Is there a gap in a qubit chain with the moves 001 ↔ 010 and 011 ↔ 110?

Each site of an infinite chain has the states |0⟩, |1⟩, and H = Σhᵢ, where hᵢ acts on 3 consecutive sites as P₁ + P₂, with orthogonal projectors on
P₁: |001⟩ − 2|010⟩
P₂: 3|011⟩ − 2|110⟩
Bound Δ, the infimum of the positive spectrum over all finite defects and domain walls between zero-energy states.

All bounds are rounded outwards (lower ones down, upper ones up). The percentage width comes from the printed bounds, as does the percentage after “at least”, which is rounded down.

The moves conserve the count N(1). Up to period 3, the repeating patterns on which no term acts are 0 and 1.

Upper bounds. H maps a finite defect in such patterns only to other shapes and positions of it, and any positive level among these is at least Δ (z is the Bloch phase per step, tried at ±1). A search of hundreds of defects for low levels gave these examples:
- …000 1 000… only hops, in steps of 1. On it 5H = 5 − 2z − 2z⁻¹. At z = 1 this is 1/5.
- …111 0 111… only hops, in steps of 2. On it 13H = 13 − 6z − 6z⁻¹. At z = 1 this is 1/13.
- …111 011110011 000… reaches more than 1000 shapes. Keeping 3, 10, 40, 200, 1000 of them, always adding the narrowest neighbour (widths up to 9, 9, 9, 10, 12), and minimizing ⟨H²⟩/⟨H⟩, which ignores zero modes, gives Δ ≤ 1.79, 0.314, 0.145, 0.0977, 0.0612.

On 4 sites, h₁+h₂ splits the strings on which it acts into connected classes:
0001 0010 0100: [[1,−2,0], [−2,5,−2], [0,−2,4]]/5, eigenvalues 0, 3/5, 7/5
0011 0101 0110 1100: [[58,−26,−30,0], [−26,52,0,0], [−30,0,65,−30], [0,0,−30,20]]/65, characteristic polynomial x(x − 1)(845x² − 1690x + 548), eigenvalues 0, (65 − 3√165)/65, 1, (65 + 3√165)/65
0111 1101 (and 2 more with this spectrum): [[9,−6], [−6,4]]/13, eigenvalues 0, 1

On 5 sites, h₁+h₂+h₃ has these classes:
00001 00010 00100 01000: [[1,−2,0,0], [−2,5,−2,0], [0,−2,5,−2], [0,0,−2,4]]/5, characteristic polynomial x(x − 1)(25x² − 50x + 17), eigenvalues 0, (5 − 2√2)/5, 1, (5 + 2√2)/5
00011 00101 00110 01001 01010 01100 11000: [[58,−26,−30,0,0,0,0], [−26,65,0,−26,0,0,0], [−30,0,78,0,−26,−30,0], [0,−26,0,65,−26,0,0], [0,0,−26,−26,104,0,0], [0,0,−30,0,0,65,−30], [0,0,0,0,0,−30,20]]/65, eigenvalues 0.00610, 0.252, 0.699, 0.911, …
00111 01011 01101 01110 11001 11010: [[58,−26,−30,0,0,0], [−26,97,0,−30,0,0], [−30,0,65,0,−30,0], [0,−30,0,65,0,−30], [0,0,−30,0,33,−26], [0,0,0,−30,−26,72]]/65, eigenvalues 0, 7/13 (×2), 19/13 (×2), 2
01111 11011 11110: [[9,−6,0], [−6,13,−6], [0,−6,4]]/13, eigenvalues 0, 7/13, 19/13
10001 10010 10100: [[1,−2,0], [−2,5,−2], [0,−2,4]]/5, eigenvalues 0, 3/5, 7/5
10011 10101 10110 11100: [[58,−26,−30,0], [−26,52,0,0], [−30,0,65,−30], [0,0,−30,20]]/65, characteristic polynomial x(x − 1)(845x² − 1690x + 548), eigenvalues 0, (65 − 3√165)/65, 1, (65 + 3√165)/65
10111 11101: [[9,−6], [−6,4]]/13, eigenvalues 0, 1

Lower bounds. Let εₘ be the least nonzero level of m consecutive terms with open ends. Terms more than 2 apart commute, so their products are ≥ 0, and ‖h‖ ≤ 1. Squaring the block and adding its translates, as Knabe did, then gives Δ ≥ (mεₘ − 2²)/(m − 2), which no length below makes positive. More flexibly, a semidefinite program makes Σᵢⱼhᵢhⱼ/(m − |i − j|) − γΣhᵢ/m + Y⊗1 − 1⊗Y ≥ 0 on the block, where Y acts on the excited states of m − 1 terms, within each class of strings that they connect. Over all translates Y cancels and only distant products are missing, so H² ≥ γH and Δ ≥ γ.
m | largest matrix | εₘ ≥ | in the class of | unknowns in Y | γ | seconds
3 | 7 | 0.00610 | 00011 | 12 | fails (≈ −0.91) | 0.03
4 | 13 | 0.00494 | 000111 | 62 | fails (≈ −0.78) | 0.05
5 | 24 | 0.00494 | 1000111 | 258 | fails (≈ −0.036) | 0.1
6 | 46 | 0.00517 | 00011111 | 982 | fails (≈ −0.0022) | 0.5
7 | 86 | 0.00517 | 100011111 | 3672 | 0.00688 | 10
8 | 166 | 0.00501 | 0001111111 | – | not run | 0.2
9 | 314 | 0.00501 | 10001111111 | – | not run | 0.2

What mattered at m = 7. Each version of that inequality is limited by a worst block state (uncertified), whose products at distance 0, 1, … add up to about the best γ, in units of its energy. With Y = 0 it has 1, <1, 10, 1, 51, 4, 33% of its energy on successive terms, whereas Y forces equal shares.
version | % of its energy in the leading parts of h | products by distance | γ
Y = 0 | P₁: 89, P₂: 11 | 1.000, −0.123, −1.282, 0.013, 0.069, 0.001, 0.004 | none
no products beyond distance 2 | P₁: 71, P₂: 29 | 1.000, −0.406, −0.648 | none
full | P₁: 75, P₂: 25 | 1.0000, −0.4178, −0.6121, 0.0120, 0.0216, 0.0018, 0.0014 | 0.00688

So 0.00688 ≤ Δ ≤ 0.0612, a width of 89% of the upper bound. The level ε₉ ≤ 0.00502, with ≈0, 1, <1, 10, 1, 46, 7, 32, 3% of its energy on successive terms, lies at least 27% below Δ: the ends put it inside the bulk gap.